An electron in a layer with image forces and a magnetic field: Temple and Lehmann bounds

In effective atomic units, H = −½ d²/dz² − 0.25/z + 2z² acts in the 1D continuum region 0 < z < 1, with ψ = 0 on both walls. The 1/z term is the attraction to an image charge. A magnetic field B = 2 lies in the plane of the walls, and the momentum along them centres its parabola at z = 0. Enclose E, the second level.

Bounds, including intermediate ones, are rounded outwards (lower ones down, upper ones up). Gaps and percentages come from the printed numbers.

If E < ρ ≤ E₃, the third level, then (H − E)(H − ρ) ≥ 0. That gives Temple's E ≥ ⟨H⟩ − variance/(ρ − ⟨H⟩) whenever ⟨H⟩ < ρ. The term 2z² is at least 0. Removing the wall at z = 1 lowers every level, to the Coulomb level n = 3, so E₃ ≥ −0.25²/(2·3²) ≥ −0.003473. A share 0.027 of the kinetic energy holds −0.25/z above its level n = 1, −0.03125/0.027. The other 0.973 sees the empty cavity, whose third level exceeds 44.41, so E₃ ≥ 0.973·44.41 − 0.03125/0.027 ≥ 42.05. The tangent 0.25/z ≤ (3/32)/z² + 1/6 turns the empty cavity's Bessel order 1/2 into 1/4. That function's third positive zero exceeds 9.042, so E₃ ≥ 9.042²/2 − 1/6 ≥ 40.71. Rounding down, take ρ = 42.

Put z = x and write ψ = f(x). On 0 < x < 1,
  Hf = [−2x f″ − (1 − 8x³)f]/(4x).
The measure is dx, and f needs f(0) = 0 and f(1) = 0. The first four basis functions are
  f₁ = x − x²,  Hf₁ = 3/4 + (1/4)x + 2x³ − 2x⁴
  f₂ = x² − x³,  Hf₂ = −1 + (11/4)x + (1/4)x² + 2x⁴ − 2x⁵
  f₃ = x³ − x⁴,  Hf₃ = −3x + (23/4)x² + (1/4)x³ + 2x⁵ − 2x⁶
  f₄ = x⁴ − x⁵,  Hf₄ = −6x² + (39/4)x³ + (1/4)x⁴ + 2x⁶ − 2x⁷
i, j | ⟨fᵢ, fⱼ⟩ | ⟨fᵢ, Hfⱼ⟩ | ⟨Hfᵢ, Hfⱼ⟩
1, 1 | 1/30 | 277/1680 | 4889/5040
1, 2 | 1/60 | 73/840 | 12737/20160
2, 2 | 1/105 | 71/1008 | 123623/110880
1, 3 | 1/105 | 271/5040 | 68381/110880
2, 3 | 1/168 | 67/1260 | 245027/221760
3, 3 | 1/252 | 1007/22176 | 934433/720720
1, 4 | 1/168 | 23/630 | 132563/221760
2, 4 | 1/252 | 4507/110880 | 21877/20020
3, 4 | 1/360 | 299/7920 | 1599805/1153152
4, 4 | 1/495 | 48119/1441440 | 4516003/2882880

The 2×2 secular equation 336ε² − 8648ε + 34387 = 0 has roots 4.9148 and 20.824 (rounded up), so E ≤ 20.824. Lehmann's vector, which maximizes the Temple bound, is near
  f = f₁ − 2f₂ = x − 3x² + 2x³,
  Hf = 11/4 − (21/4)x − ½x² + 2x³ − 6x⁴ + 4x⁵,
with ⟨H⟩ = 499/24 ≈ 20.79 and variance 177.24. Subtracting 177.24/21.21 ≈ 8.36 gives E ≥ 12.43.
The 3×3 secular equation ε³ − 76.3144ε² + 1400.51ε − 5120.25 ≈ 0 has roots 4.8621, 20.785 and 50.668 (rounded up), so E ≤ 20.785. Lehmann's vector is near
  f = 5f₁ − 11f₂ + f₃ = 5x − 16x² + 12x³ − x⁴,
  Hf = 59/4 − 32x + 3x² + (41/4)x³ − 32x⁴ + 24x⁵ − 2x⁶,
with ⟨H⟩ = 277043/13376 ≈ 20.7119 and variance 174.61. Subtracting 174.61/21.288 ≈ 8.2023 gives E ≥ 12.50.
The 4×4 secular equation ε⁴ − 174.6573ε³ + 8810.992ε² − 137679.1ε + 480568.0 ≈ 0 has roots 4.8611, 19.617, 50.617 and 99.563 (rounded up), so E ≤ 19.617. Lehmann's vector is near
  f = 3f₁ + 3f₂ − 28f₃ + 19f₄ = 3x − 31x³ + 47x⁴ − 19x⁵,
  Hf = −3/4 + 93x − (1097/4)x² + (737/4)x³ + (19/4)x⁴ − 62x⁵ + 94x⁶ − 38x⁷,
with ⟨H⟩ ≈ 19.6487 and variance 2.860. Subtracting 2.860/22.35 ≈ 0.1280 gives E ≥ 19.520.

More polynomials close the gap, which is given relative to Δ = E₃ − E ≈ 24.6:
functions | Ritz upper | Temple with Ritz's vector | Lehmann lower | gap/Δ | seconds
2 | 20.9 | 12.4 | 12.4 | 0.35 | 0.003
3 | 20.8 | 12.5 | 12.5 | 0.34 | 0.003
4 | 19.617 | 19.349 | 19.530 | 0.0035 | 0.006
5 | 19.614 | 19.383 | 19.534 | 0.0033 | 0.006
7 | 19.60261 | 19.60116 | 19.60212 | 2.0e-5 | 0.01
9 | 19.60257917 | 19.60257630 | 19.60257827 | 3.7e-8 | 0.01

The lower bound that each floor gives, with four functions (the last is min Hψ/ψ for a polynomial with two nodes):
floor | ρ | Lehmann
free atom | −0.003473 | no bound
shared kinetic energy | 42.05 | 19.5306
inverse-square tangent | 40.71 | 19.5232
local energy | 44.1 | 19.5405
At ρ = 42, raising the lower bound from 19.530 to 19.60257827 closes 83% of the 4-function gap.

Local-energy bounds on the same level as the outer wall moves:
outer wall's z | lower | upper
0.7 | 39.483 | 39.484
0.9 | 24.022 | 24.023
1 | 19.602 | 19.603
1.3 | 12.176 | 12.177